³⁰P in Elliott's model with Majorana exchange, spin–orbit coupling and pairing: Casimir bounds

³⁰P is modelled as seven protons and seven neutrons in the sd shell, a finite basis of six oscillator orbitals, outside ¹⁶O. In MeV,
H = −0.05 Q·Q − 0.2 M − 2 Σl·s − 0.2 P,
where Q = Σ √(16π/5) r²Y₂ is Elliott's quadrupole operator within the shell (oscillator length 1), M sums the exchange of positions over all pairs, Σl·s is the spin–orbit coupling, and P is isovector pairing, which has the eigenvalue 6 on one fully coherent L = S = 0 pair. Bound the ground-state energy E.

Bounds are rounded outwards (lower ones down, upper ones up). Gaps come from the printed numbers.

E is at least the sum of the terms' separate minima, which group theory bounds. Q·Q = 4C − 3L(L + 1) ≤ 4C, with the SU(3) Casimir C = λ² + μ² + λμ + 3λ + 3μ. The orbital symmetry is a Young diagram of 14 boxes, with at most four columns (for the four spin–isospin states). Its greatest C comes from giving its rows to orbitals (n_z, n_x, n_y) in an extreme order, with λ = Σ(n_z − n_x) and μ = Σ(n_x − n_y). For [4 4 4 2],
4·(2,0,0) + 4·(1,1,0) + 4·(0,2,0) + 2·(1,0,1) = (14, 12, 2), so (λ, μ) = (2, 10) and C = 160.
Another order gives 4·(2,0,0) + 4·(1,1,0) + 4·(1,0,1) + 2·(0,2,0) = (16, 8, 4), so (λ, μ) = (8, 4) and C = 148.
M is fixed by the diagram, as pairs in a row minus pairs in a column: 19 − 18 = 1.
The best eight of the 16 diagrams are:
diagram | quanta | (λ, μ) | C | M | −0.2 C − 0.2 M
[4 4 4 2] | (14, 12, 2) | (2, 10) | 160 | 1 | −32.2
[4 4 4 1 1] | 4·(2,0,0) + 4·(1,1,0) + 4·(0,2,0) + (1,0,1) + (0,1,1) = (13, 13, 2) | (0, 11) | 154 | −1 | −30.6
[4 4 3 3] | 4·(2,0,0) + 4·(1,1,0) + 3·(1,0,1) + 3·(0,2,0) = (15, 10, 3) | (5, 7) | 145 | −1 | −28.8
[4 4 3 2 1] | 4·(2,0,0) + 4·(1,1,0) + 3·(0,2,0) + 2·(1,0,1) + (0,1,1) = (14, 11, 3) | (3, 8) | 130 | −4 | −25.2
[4 4 2 2 2] | 4·(2,0,0) + 4·(1,1,0) + 2·(1,0,1) + 2·(0,2,0) + 2·(0,1,1) = (14, 10, 4) | (4, 6) | 106 | −7 | −19.8
[4 3 3 3 1] | 4·(2,0,0) + 3·(1,1,0) + 3·(1,0,1) + 3·(0,2,0) + (0,1,1) = (14, 10, 4) | (4, 6) | 106 | −7 | −19.8
[4 4 3 1 1 1] | 4·(2,0,0) + 4·(1,1,0) + 3·(1,0,1) + (0,2,0) + (0,1,1) + (0,0,2) = (15, 7, 6) | (8, 1) | 100 | −7 | −18.6
[4 3 3 2 2] | 4·(2,0,0) + 3·(1,1,0) + 3·(0,2,0) + 2·(1,0,1) + 2·(0,1,1) = (13, 11, 4) | (2, 7) | 94 | −9 | −17

Next, l·s is 1 in d5/2, 0 in s1/2 and −3/2 in d3/2. Filling in that order with protons and with neutrons, Σl·s ≤ 2·[6·1 + 1·0] = 12. The SO(5) quasi-spin Casimir gives P = (14 − v)(16 − v)/8 + [t(t + 1) − T(T + 1)]/2, when v nucleons of isospin t are unpaired. For T ≥ 0, its greatest values are 27 at (v, t, T) = (0, 0, 1), 22 at (0, 0, 3), 21 at (2, 0, 0), 21 at (2, 1, 1) and 19 at (2, 1, 2). Together, E ≥ −32.2 − 2·12 − 0.2·27 = −61.6 MeV.

The density-matrix conditions DQG (⟨O†O⟩ ≥ 0 for O quadratic in the nucleon operators) and T1, T2 (⟨O†O + OO†⟩ ≥ 0 for cubic O) treat the terms together. The caps Q·Q ≤ 640, M ≤ 1, Σl·s ≤ 12 and P ≤ 27 can be added to them. Gaps to the best upper bound are shares of the quadrupole energy's cap, 32 MeV, and the relaxations' means are uncertified.
method | bound | gap | ⟨Q·Q⟩ | ⟨M⟩ | ⟨Σl·s⟩ | ⟨P⟩ | time
separate minima | ≥ −61.60 | 69% | – | – | – | – | –
DQG | ≥ −53.62 | 44% | 876.05 | 2.51 | 2.31 | 23.46 | 70 ms
DQG, caps | ≥ −49.09 | 29% | 640.00 | −0.30 | 6.32 | 22.52 | 70 ms
DQG, T1, T2 | ≥ −44.10 | 14% | 609.23 | 0.78 | 4.89 | 18.53 | 0.7 s
DQG, T1, T2, caps | ≥ −44.10 | 14% | 609.23 | 0.78 | 4.89 | 18.53 | 0.6 s
Hartree–Fock | ≤ −35.20 | – | 486.40 | −1.15 | 4.61 | 9.49 | 0.5 s
diagonalization | ≤ −39.67 | – | 541.93 | −1.04 | 4.83 | 15.63 | 6 s

The DQG optimum exceeds Q·Q's cap by 236.05 and M's cap by 1.51. Adding one cap alone raises its bound to −49.09 for Q·Q and −52.76 for M, and the others change nothing to these digits. With T1 and T2, the caps add nothing to these digits. In the best trial state, the terms fall short of their caps by 0.05·(640 − 541.93) ≈ 4.90 MeV (Q·Q), 0.2·(1 − (−1.04)) ≈ 0.41 MeV (M), 2·(12 − 4.83) ≈ 14.34 MeV (Σl·s) and 0.2·(27 − 15.63) ≈ 2.27 MeV (P). In all, −44.10 ≤ E ≤ −39.67 MeV, with the lower bound from the row for DQG, T1 and T2, whose own certificate isn't printed. Since no other term can pass its cap, the ground state has ⟨Q·Q⟩ ≥ (39.67 − 0.2·1 − 2·12 − 0.2·27)/0.05 ≥ 201.